Testing second-order perturbation theory for a three-term power-law potential in five dimensions

(a) A particle in five dimensions has H = −∇² + V with V = r²/5 − 2r − 16/r (ħ²/2m = 1). E₀ is its lowest energy with angular momentum ℓ = 2. Let C be the energy through second order in P = r²/5 − 2r. First order is too high and the second-order term is negative, which suggests E₀ ≥ C. Prove or refute this.
(b) As in (a), with V = r²/2 − 2r − 16/r and P = r²/2 − 2r.
(c) As in (a), with V = r² − 2r − 16/r and P = r² − 2r.

Bounds are rounded outwards (lower ones down, upper ones up), and in the proof C is rounded towards E₀. Gaps and percentages come from the rounded numbers as printed.

(a) Writing ψ = r²Yf(r), with Y a spherical harmonic, makes f a radial function in 9 dimensions, with ∇²f = f″ + 8f′/r and weight r⁸.

Without P the state is φ = e^(−2r), at energy −4. Averaging over the normalized φ², ⟨rⁿ⁺¹⟩/⟨rⁿ⟩ = (n + 9)/4, so ⟨r⟩ = 9/4, ⟨r²⟩ = 45/8, ⟨r³⟩ = 495/32, ⟨r⁴⟩ = 1485/32 and ⟨r⁵⟩ = 19305/128. Then the first order is ⟨r²/5 − 2r⟩ = 9/8 − 9/2 = −27/8. The correction gφ solves −∇²g + 4g′ = −r²/5 + 2r − 27/8, and matching powers gives g = 3r²/16 − r³/60. The second order is
  ⟨g(P + 27/8)⟩ = ⟨−r⁵/300 + 17r⁴/240 − 69r³/160 + 81r²/128⟩ = −1287/2560 + 1683/512 − 6831/1024 + 3645/1024 = −837/2560
so C = −4 − 27/8 − 837/2560 = −19717/2560 > −7.702.

The state f = e^(−ar) has ⟨rⁿ⁺¹⟩/⟨rⁿ⟩ = (n + 9)/(2a), and kinetic energy a². So ⟨H⟩ = a² + 9/(2a²) − 9/a − 4a, which has a minimum near a = 1.36, and a = 4/3 gives E₀ ≤ 16/9 + 81/32 − 27/4 − 16/3 = −2239/288 < −7.774. That is less than C, so the claim is false.

A valid lower bound. For real W(r), integrating ‖f′ + Wf‖² by parts gives H = A†A + U, with A = d/dr + W and U = V + div W − W², where div W = W′ + 8W/r (it is enough to treat f that vanish near r = 0). As A†A ≥ 0, E₀ ≥ inf U, and a number lies under U if the difference can be written with no negative term. With W = br + a/r, U = (1/5 − b²)r² − 2r + 9b − 2ab − 16/r + (7a − a²)/r², and inf U is largest near a = 2.16 and b = 0.191. For W = r/5 + 21/(10r),
  div W = 9/5 + 147/(10r²) and W² = r²/25 + 21/25 + 441/(100r²)
  U = 4r²/25 − 2r + 24/25 − 16/r + 1029/(100r²)
  r²(U + 157/20) = 4r⁴/25 − 2r³ + 881r²/100 − 16r + 1029/100 = (4/25)(r² − 25r/4 + 8)² + 1/20 ≥ 0
so E₀ ≥ −157/20 = −7.85.

So −7.850 ≤ E₀ ≤ −7.774, a gap of 4.3% of the kinetic energy (1.77). Numerically (uncertified) E₀ ≈ −7.7882. On the same scale the lower bound misses it by 3.5%, and the upper by 0.80%. C ≈ −7.7020 lies above the numerical E₀ by 4.9% of that scale.

(b) Without P the state is φ = e^(−2r), at energy −4. Averaging over the normalized φ², ⟨rⁿ⁺¹⟩/⟨rⁿ⟩ = (n + 9)/4, so ⟨r⟩ = 9/4, ⟨r²⟩ = 45/8, ⟨r³⟩ = 495/32, ⟨r⁴⟩ = 1485/32 and ⟨r⁵⟩ = 19305/128. Then the first order is ⟨r²/2 − 2r⟩ = 45/16 − 9/2 = −27/16. The correction gφ solves −∇²g + 4g′ = −r²/2 + 2r − 27/16, and matching powers gives g = 3r²/32 − r³/24. The second order is
  ⟨g(P + 27/16)⟩ = ⟨−r⁵/48 + 25r⁴/192 − 33r³/128 + 81r²/512⟩ = −6435/2048 + 12375/2048 − 16335/4096 + 3645/4096 = −405/2048
so C = −4 − 27/16 − 405/2048 = −12053/2048 < −5.885.

With W = kr + b + a/r, U = (1/2 − k²)r² − (2bk + 2)r − 2ak − b² + 9k + (−2ab + 8b − 16)/r + (7a − a²)/r², and inf U is largest near a = 0.573, b = 1.06 and k = 0.364. For W = 7r/20 + 11/10 + 11/(20r),
  div W = 63/20 + 44/(5r) + 77/(20r²) and W² = 49r²/400 + 77r/100 + 319/200 + 121/(100r) + 121/(400r²)
  U = 151r²/400 − 277r/100 + 311/200 − 841/(100r) + 1419/(400r²)
  r²(U + 93/16) = 151r⁴/400 − 277r³/100 + 2947r²/400 − 841r/100 + 1419/400 = (151/400)(r² − 554r/151 + 3)² + (1/60)(r − 3)² + 161r²/36240 ≥ 0
so E₀ ≥ −93/16 > −5.813. That exceeds C, so the claim is true here.

Upper bound. The mean energy of any trial state is at least E₀. The state f = e^(−ar) has ⟨rⁿ⁺¹⟩/⟨rⁿ⟩ = (n + 9)/(2a), and kinetic energy a². So ⟨H⟩ = a² + 45/(4a²) − 9/a − 4a, which has a minimum near a = 2.16, and a = 9/4 gives E₀ ≤ 81/16 + 20/9 − 4 − 9 = −823/144 < −5.715.

A more flexible state does better. Take f = (1 − r/5)φ with φ = e^(−9r/5), so that f′/φ = 9r/25 − 2. Averaging over the normalized φ², ⟨rⁿ⁺¹⟩/⟨rⁿ⟩ = 5(n + 9)/18, so ⟨1/r⟩ = 9/20, ⟨r⟩ = 5/2, ⟨r²⟩ = 125/18, ⟨r³⟩ = 6875/324 and ⟨r⁴⟩ = 34375/486. Then
  norm = ⟨r²/25 − 2r/5 + 1⟩ = 5/18 − 1 + 1 = 5/18
  kinetic = ⟨81r²/625 − 36r/25 + 4⟩ = 9/10 − 18/5 + 4 = 13/10
  potential = ⟨r⁴/50 − 7r³/25 + 13r²/10 − 66r/25 + 32/5 − 16/r⟩ = 1375/972 − 1925/324 + 325/36 − 33/5 + 32/5 − 36/5 = −14089/4860
and E₀ ≤ (13/10 − 14089/4860)/(5/18) = −7771/1350 < −5.756.

So −5.813 ≤ E₀ ≤ −5.756, a gap of 1.3% of the kinetic energy (4.50). Numerically (uncertified) E₀ ≈ −5.7690. On the same scale the lower bound misses it by 0.98%, and the upper bounds −5.715 and −5.756 by 1.2% and 0.29%. C ≈ −5.8853 lies below the numerical E₀ by 2.6% of that scale.

(c) Without P the state is φ = e^(−2r), at energy −4. Averaging over the normalized φ², ⟨rⁿ⁺¹⟩/⟨rⁿ⟩ = (n + 9)/4, so ⟨r⟩ = 9/4, ⟨r²⟩ = 45/8, ⟨r³⟩ = 495/32, ⟨r⁴⟩ = 1485/32 and ⟨r⁵⟩ = 19305/128. Then the first order is ⟨r² − 2r⟩ = 45/8 − 9/2 = 9/8. The correction gφ solves −∇²g + 4g′ = −r² + 2r + 9/8, and matching powers gives g = −r³/12 − r²/16. The second order is
  ⟨g(P − 9/8)⟩ = ⟨−r⁵/12 + 5r⁴/48 + 7r³/32 + 9r²/128⟩ = −6435/512 + 2475/512 + 3465/1024 + 405/1024 = −2025/512
so C = −4 + 9/8 − 2025/512 = −3497/512 < −6.830.

With W = a, U = r² − 2r − a² + (8a − 16)/r, and inf U is largest near a = 2.43. For W = 5/2,
  div W = 20/r and W² = 25/4
  U = r² − 2r − 25/4 + 4/r
  r(U + 9/2) = r³ − 2r² − 7r/4 + 4 = r(r − 3/2)² + (r − 2)² ≥ 0
so E₀ ≥ −9/2 = −4.5. That exceeds C, so the claim is true here.

Upper bound. Take f = φ = r^(3/2) e^(−7r/2), so that f′/φ = 3/(2r) − 7/2. Averaging over the normalized φ², ⟨rⁿ⁺¹⟩/⟨rⁿ⟩ = (n + 12)/7, so ⟨1/r²⟩ = 49/110, ⟨1/r⟩ = 7/11, ⟨r⟩ = 12/7 and ⟨r²⟩ = 156/49. Then
  kinetic = ⟨49/4 − 21/(2r) + 9/(4r²)⟩ = 49/4 − 147/22 + 441/440 = 2891/440
  potential = ⟨r² − 2r − 16/r⟩ = 156/49 − 24/7 − 112/11 = −5620/539
and E₀ ≤ 2891/440 − 5620/539 < −3.856.

So −4.500 ≤ E₀ ≤ −3.856, a gap of 9.8% of the kinetic energy (6.56). Numerically (uncertified) E₀ ≈ −3.8800. On the same scale the lower bound misses it by 9.5%, and the upper by 0.37%. C ≈ −6.8301 lies below the numerical E₀ by 45% of that scale.